Bottom of the lowest band, from local energies, in a monoclinic lattice with space group P2/m

A particle in the infinite continuum has H = −∇² + V, where

V = −0.2 C₁ + 0.2 C₂ + 0.2 C₃
C₁ = cos y
C₂ = cos x
C₃ = cos y cos z

The coordinates are the phases bᵢ·r of the cell's reciprocal basis, so ∇² = ∂x² + 0.5∂x∂z + 0.75∂y² + 2∂z², with energies in units of ħ²b₁²/2m. Reciprocal vectors G = (h, j, l) have integer entries, and |G|² = h² + 0.5hl + 0.75j² + 2l². Bound the least energy E₀, which is measured from V's mean.

Bounds are rounded outwards (lower ones down, upper ones up). Percentages come from the printed numbers.

Term by term, V ≥ v = −(0.2×1 + 0.2×1 + 0.2×1) = −0.6. To improve on E₀ ≥ −0.6, write H = (∇ + ∇S)†·(∇ + ∇S) + ε, with S real and periodic. Here ε = V + ∇²S − |∇S|² is the local energy of exp(−S). The first term is nonnegative and annihilates exp(−S), so min ε ≤ E₀ ≤ max ε (Barta).

Build S from C₁, C₂ and C₃. Each symmetrized wave C below has −∇²C = tC, so its coefficient in ∇Cᵢ·∇Cⱼ is that in CᵢCⱼ times (tᵢ + tⱼ − t)/2.

wave | t | size at most
C₁ | 0.75 | 1
C₂ | 1 | 1
C₃ | 2.75 | 1
C₄ = cos x cos y | 1.75 | 1
C₅ = cos z | 2 | 1
C₆ = cos 2y | 3 | 1
C₇ = cos(x − z) cos y | 3.25 | 1
C₈ = cos 2x | 4 | 1
C₉ = cos(x + z) cos y | 4.25 | 1
C₁₀ = cos 2y cos z | 5 | 1
C₁₁ = cos 2z | 8 | 1
C₁₂ = cos 2y cos 2z | 11 | 1

C₁² = 1/2 + (1/2) C₆, so |∇C₁|² = 3/8 − (3/8) C₆
C₁C₂ = C₄, so ∇C₁·∇C₂ = 0
C₁C₃ = (1/2) C₅ + (1/2) C₁₀, so ∇C₁·∇C₃ = (3/8) C₅ − (3/8) C₁₀
C₂² = 1/2 + (1/2) C₈, so |∇C₂|² = 1/2 − (1/2) C₈
C₂C₃ = (1/2) C₇ + (1/2) C₉, so ∇C₂·∇C₃ = (1/8) C₇ − (1/8) C₉
C₃² = 1/4 + (1/4) C₆ + (1/4) C₁₁ + (1/4) C₁₂, so |∇C₃|² = 11/16 + (5/16) C₆ − (5/16) C₁₁ − (11/16) C₁₂

For S = s₁C₁ + s₂C₂ + s₃C₃, ε has mean −0.375 s₁² − 0.5 s₂² − 0.6875 s₃², and its terms include C₁ times −0.2 − 0.75 s₁, C₂ times 0.2 − s₂ and C₃ times 0.2 − 2.75 s₃.

The coefficients −4/15, 0.2 and 4/55 would make ∇²S cancel V. Tuned for a term-by-term estimate, S = −0.26 C₁ + 0.2 C₂ + 0.073 C₃ gives
ε = −0.0490136875 − 0.005 C₁ − 0.00075 C₃ + 0.014235 C₅ + 0.0236846875 C₆ − 0.00365 C₇ + 0.02 C₈ + 0.00365 C₉ − 0.014235 C₁₀ + 0.0016653125 C₁₁ + 0.0036636875 C₁₂.
The waves add up to at most 0.09054 in size, so E₀ ≥ −0.1396.

Tuned for the true minimum, S = −0.21 C₁ + 0.18 C₂ + 0.078 C₃ gives
ε = −0.03692025 − 0.0425 C₁ + 0.02 C₂ − 0.0145 C₃ + 0.012285 C₅ + 0.01463625 C₆ − 0.00351 C₇ + 0.0162 C₈ + 0.00351 C₉ − 0.012285 C₁₀ + 0.00190125 C₁₁ + 0.00418275 C₁₂.
At (π/2, π/2, π), ε ≈ −0.0946, and subdivision proves −0.1009 ≤ ε ≤ 0.078 everywhere.

Since min ε is concave in S, it can be maximized numerically, and then proved by subdivision. The listed waves join S in order of their terms' sizes in the last ε above. The shortfall is measured from the upper end of −0.0493818 ≤ E₀ ≤ −0.0493817, which Ritz's method and a Schur complement give in 578 fully symmetric functions (the ground state is positive, so it has that symmetry).

waves in S | rounded coefficients of C₁, C₂, C₃ | E₀ ≥ | relative shortfall | time
C₁, C₂ and C₃ | −0.21, 0.18, 0.078 | −0.1008 | 104% | 76 ms
+ C₆, C₈ | −0.27, 0.20, 0.068 | −0.0735 | 49% | 0.1 s
+ C₅, C₁₀, C₁₂ | −0.26, 0.20, 0.071 | −0.0586 | 19% | 0.2 s
+ C₄, C₇, C₉, C₁₁ | −0.26, 0.20, 0.071 | −0.0545 | 10% | 0.2 s
+ 12 more from the previous row's ε | −0.26, 0.20, 0.072 | −0.05002 | 1.3% | 1.1 s
+ 24 more from the previous row's ε | −0.26, 0.20, 0.072 | −0.049430 | 0.098% | 1.6 s

Add one wave to C₁, C₂ and C₃ and optimize again, for six of the nine others. C₅ with a rounded coefficient of 0.014 gives E₀ ≥ −0.0865 (removing 28% of the shortfall), C₆ with 0.011 gives −0.0874 (26%), C₈ with 0.0045 gives −0.0868 (27%), C₁₀ with −0.0050 gives −0.0851 (31%) and C₁₂ with 0.00070 gives −0.0965 (8.4%). C₇ removes little or nothing.

Second-order perturbation theory gives −0.2²×(1/2)/0.75 − 0.2²×(1/2)/1 − 0.2²×(1/4)/2.75 ≈ −0.05030, which is provably too low, by about 1.9% of |E₀|.